Density-matrix bounds for triplet GaO⁺ as its bond stretches, (6e, 7o)

The bond length is set to r = 1.6, 1.9, 2.3, 2.8, 3.2, 3.8 and 4.8 Å. At each point H is the Coulomb Hamiltonian of 6 electrons in the 7 natural orbitals of a ³B₂ CASSCF/cc-pVDZ solution, with 16 inner orbitals (9 a₁, 1 a₂, 3 b₁, 3 b₂) kept full. This finite model is defined by its integrals in double precision, and its lower bounds say nothing about the continuum.

Orbitals at 1.9 Å (C2v labels; main atomic weights; outer means beyond the valence shells):
1 (b₁): O 2pπ
2 (a₁): σ; O 2p 57%, Ga 4s 40%
3 (a₁): σ*; Ga 4s 52%, O 2p 28%
4 (b₂): O 2pπ
5 (a₁): σ*; Ga 4p 50%, O 2p 12%, non-valence 28%
6 (b₁), 7 (b₂): partly outer O pπ

E(r) is H's lowest triplet eigenvalue, in millihartree (mEh) from −1997.726 hartree. The correlation energy will mean its depth below Φ, the high-spin determinant of these orbitals with most weight in that state. How do the lower bounds hold up along this path, and what do they prove about its shape?

Energy bounds are rounded outwards (lower ones down, upper ones up). The gaps and percentages that follow come from the printed numbers, and are rounded up where marked ≤.

⟨H⟩ is linear in the one- and two-electron density matrices (the moments), so its minimum under conditions that every state obeys is a lower bound, here certified in interval arithmetic. The minimizing moments are called the optimum. With annihilators a, occupations n = a†a and their total N, ⟨B†B⟩ ≥ 0 for any linear combination B of monomials aa (D), a†a† (Q) or a†a (G). For aaa (T1) or a†aa (T2), the three-electron terms cancel in ⟨B†B + BB†⟩ ≥ 0. With S_z = S = 1, the sum rules are ⟨X(N↑ − 4)⟩ = ⟨X(N↓ − 2)⟩ = ⟨XS₊⟩ = 0 for X = 1 or a†a.

Full CI gives the trial state Ψ (³B₂), which is numerically exact, so the gaps below are the lower bounds' own slack.
r | natural occupations | weight of Φ | correlation energy | E ≤
1.6 Å | 1.97 1.97 1.00 0.99 0.03 0.02 0.01 | 0.97 | 76.0 | −52.519
1.9 Å | 1.97 1.96 1.01 0.99 0.04 0.03 0.01 | 0.95 | 86.1 | −86.051
2.3 Å | 1.98 1.95 1.00 1.00 0.05 0.02 0.00 | 0.95 | 52.8 | −78.955
2.8 Å | 1.99 1.96 1.00 1.00 0.04 0.01 0.00 | 0.97 | 35.9 | −82.123
3.2 Å | 1.99 1.96 1.00 1.00 0.04 0.01 0.00 | 0.97 | 34.5 | −83.169
3.8 Å | 1.99 1.95 1.00 1.00 0.05 0.01 0.00 | 0.97 | 34.0 | −83.289
4.8 Å | 1.99 1.95 1.00 1.00 0.05 0.01 0.00 | 0.97 | 34.0 | −83.180

Lower bounds, with each gap as a share of the correlation energy:
r | DQ | DQG | DQG+T1 | DQG+T1+T2
1.6 Å | −435 (503%) | −58.40 (7.7%) | −54.92 (3.2%) | −52.700 (0.24%)
1.9 Å | −533 (519%) | −93.04 (8.1%) | −89.13 (3.6%) | −86.324 (0.32%)
2.3 Å | −512 (820%) | −85.57 (13%) | −82.20 (6.1%) | −79.044 (0.17%)
2.8 Å | −542 (1281%) | −86.56 (12%) | −84.52 (6.7%) | −82.142 (0.053%)
3.2 Å | −570 (1411%) | −86.68 (10%) | −84.994 (5.3%) | −83.175 (0.017%)
3.8 Å | −605 (1534%) | −86.30 (8.9%) | −84.730 (4.2%) | −83.291 (≤ 0.0059%)
4.8 Å | −647 (1658%) | −86.08 (8.5%) | −84.506 (3.9%) | −83.181 (≤ 0.0030%)
mean seconds | 0.1 | 0.3 | 0.6 | 4.1

Next is the DQG optimum, uncertified. An eigenvalue is the least value of a condition's mean square over B with coefficients of norm 1 (– if above −10⁻⁵). At every point another triplet is so close that the optimum may resemble a mixture of states.
r | DQG gap | largest difference from Ψ's occupations | T1 eigenvalue | T2 eigenvalue | gap closed by T1
1.6 Å | 5.881 | 0.37 | −0.0047 | −0.0056 | 59%
1.9 Å | 6.989 | 0.38 | −0.0058 | −0.0064 | 56%
2.3 Å | 6.615 | 0.42 | −0.0057 | −0.0064 | 51%
2.8 Å | 4.437 | 0.46 | −0.0039 | −0.0056 | 46%
3.2 Å | 3.511 | 0.47 | −0.0033 | −0.0051 | 48%
3.8 Å | 3.011 | 0.49 | −0.0031 | −0.0040 | 52%
4.8 Å | 2.90 | 0.49 | −0.0033 | −0.0046 | 54%

At 1.9 Å, where the DQG gap is largest in mEh, Ψ has the leading weights |2211000⟩ 0.951, |2111100⟩ 0.015, |1111110⟩ 0.0053 (digits are occupations of that point's natural orbitals, in order). The DQG optimum violates T2, for example on orbitals 1, 4 [O 2pπ] and 6, 7 [partly outer O pπ]. Take B₁ = a†₄↑a₆↑a₁↓, B₂ = a†₄↑a₁↓a₁↑ and B₃ = a†₇↑a₆↑a₁↓ (braces are anticommutators).
rounded mean of | Ψ | DQG
{B₁†, B₁} = n₁↓(1−n₄↑)n₆↑ + (1−n₁↓)n₄↑(1−n₆↑) = n₄↑ − n₁↓n₄↑ + n₁↓n₆↑ − n₄↑n₆↑ | 0.0074 | 0.3827
{B₂†, B₂} = n₁↑n₁↓(1−n₄↑) + (1−n₁↑)(1−n₁↓)n₄↑ | 0.0109 | 0.0126
{B₃†, B₃} = n₁↓n₆↑(1−n₇↑) + (1−n₁↓)(1−n₆↑)n₇↑ | 0.0086 | 0.0054
{B₁†, B₂} = −[n₁↓(1−n₄↑) − (1−n₁↓)n₄↑]a†₆↑a₁↑ = −(n₁↓ − n₄↑)a†₆↑a₁↑ | 0.0014 | 0.0290
{B₁†, B₃} = −[n₁↓n₆↑ − (1−n₁↓)(1−n₆↑)]a†₇↑a₄↑ = (1 − n₁↓ − n₆↑)a†₇↑a₄↑ | −0.0014 | 0.0161
{B₂†, B₃} = −[n₁↓ + (1−n₁↓)]a†₁↑a†₇↑a₆↑a₄↑ = −a†₁↑a†₇↑a₆↑a₄↑ | −0.0086 | −0.0086
For B = B₁ − 5B₂ − 7B₃, the last column gives ⟨B†B + BB†⟩ = 0.3827 + 25×0.0126 + 49×0.0054 − 10×0.0290 − 14×0.0161 − 70×0.0086 = −0.1551, against 0.1049 in Ψ. Alone, this 3×3 block gives E ≥ −92.92, closing 1.7% of the gap.

That optimum also violates T1, for example on orbitals 1, 4 [O 2pπ] and 6 [partly outer O pπ]. Take B₁ = a₆↓a₆↑a₄↓ and B₂ = a₄↓a₁↓a₁↑.
rounded mean of | Ψ | DQG
{B₁†, B₁} = n₄↓n₆↑n₆↓ + (1−n₄↓)(1−n₆↑)(1−n₆↓) = 1 − n₄↓ − n₆↑ − n₆↓ + n₄↓n₆↑ + n₄↓n₆↓ + n₆↑n₆↓ | 0.9776 | 0.6103
{B₂†, B₂} = n₁↑n₁↓n₄↓ + (1−n₁↑)(1−n₁↓)(1−n₄↓) | 0.0063 | 0.0028
{B₁†, B₂} = [n₄↓ + (1−n₄↓)]a†₆↑a†₆↓a₁↓a₁↑ = a†₆↑a†₆↓a₁↓a₁↑ | −0.0711 | −0.0544
In the last column the cross term's size exceeds the Cauchy–Schwarz limit √(0.6103×0.0028) = 0.0413. For B = B₁ + 8B₂, ⟨B†B + BB†⟩ = 0.6103 + 64×0.0028 − 16×0.0544 = −0.0809, against 0.2432 in Ψ. Alone, this 2×2 block gives E ≥ −92.98, closing 0.9% of the gap.

At 4.8 Å, Ψ has the leading weights |2211000⟩ 0.970, |2011200⟩ 0.023, |0211020⟩ 0.0035. The DQG optimum violates T1, for example on orbitals 2 [Ga 4sσ], 5 [Ga 4pσ] and 6 [outer O pπ]. For B = a₆↑a₅↓a₂↑, {B†, B} = n₂↑n₅↓n₆↑ + (1−n₂↑)(1−n₅↓)(1−n₆↑) = 1 − n₂↑ − n₅↓ − n₆↑ + n₂↑n₅↓ + n₂↑n₆↑ + n₅↓n₆↑ has the rounded mean 0.0000 in Ψ, but −0.0018 in that optimum. Alone, this inequality gives E ≥ −86.05, closing 1.0% of the gap.

One point's lower bound and another's upper bound enclose E(4.8 Å) − E(1.9 Å), which the trial energies put at 2.871.
conditions | at least | at most | width over that
DQG | −86.08 − (−86.051) = −0.029 | −83.180 − (−93.04) = 9.86 | 344%
DQG+T1 | −84.506 − (−86.051) = 1.545 | −83.180 − (−89.13) = 5.95 | 153%
DQG+T1+T2 | −83.181 − (−86.051) = 2.87 | −83.180 − (−86.324) = 3.144 | 9.5%
DQG+T1 proves that 1.9 Å is the lowest of these points in this orbital space, whereas DQG cannot rule out 2.8 Å, 3.2 Å, 3.8 Å or 4.8 Å.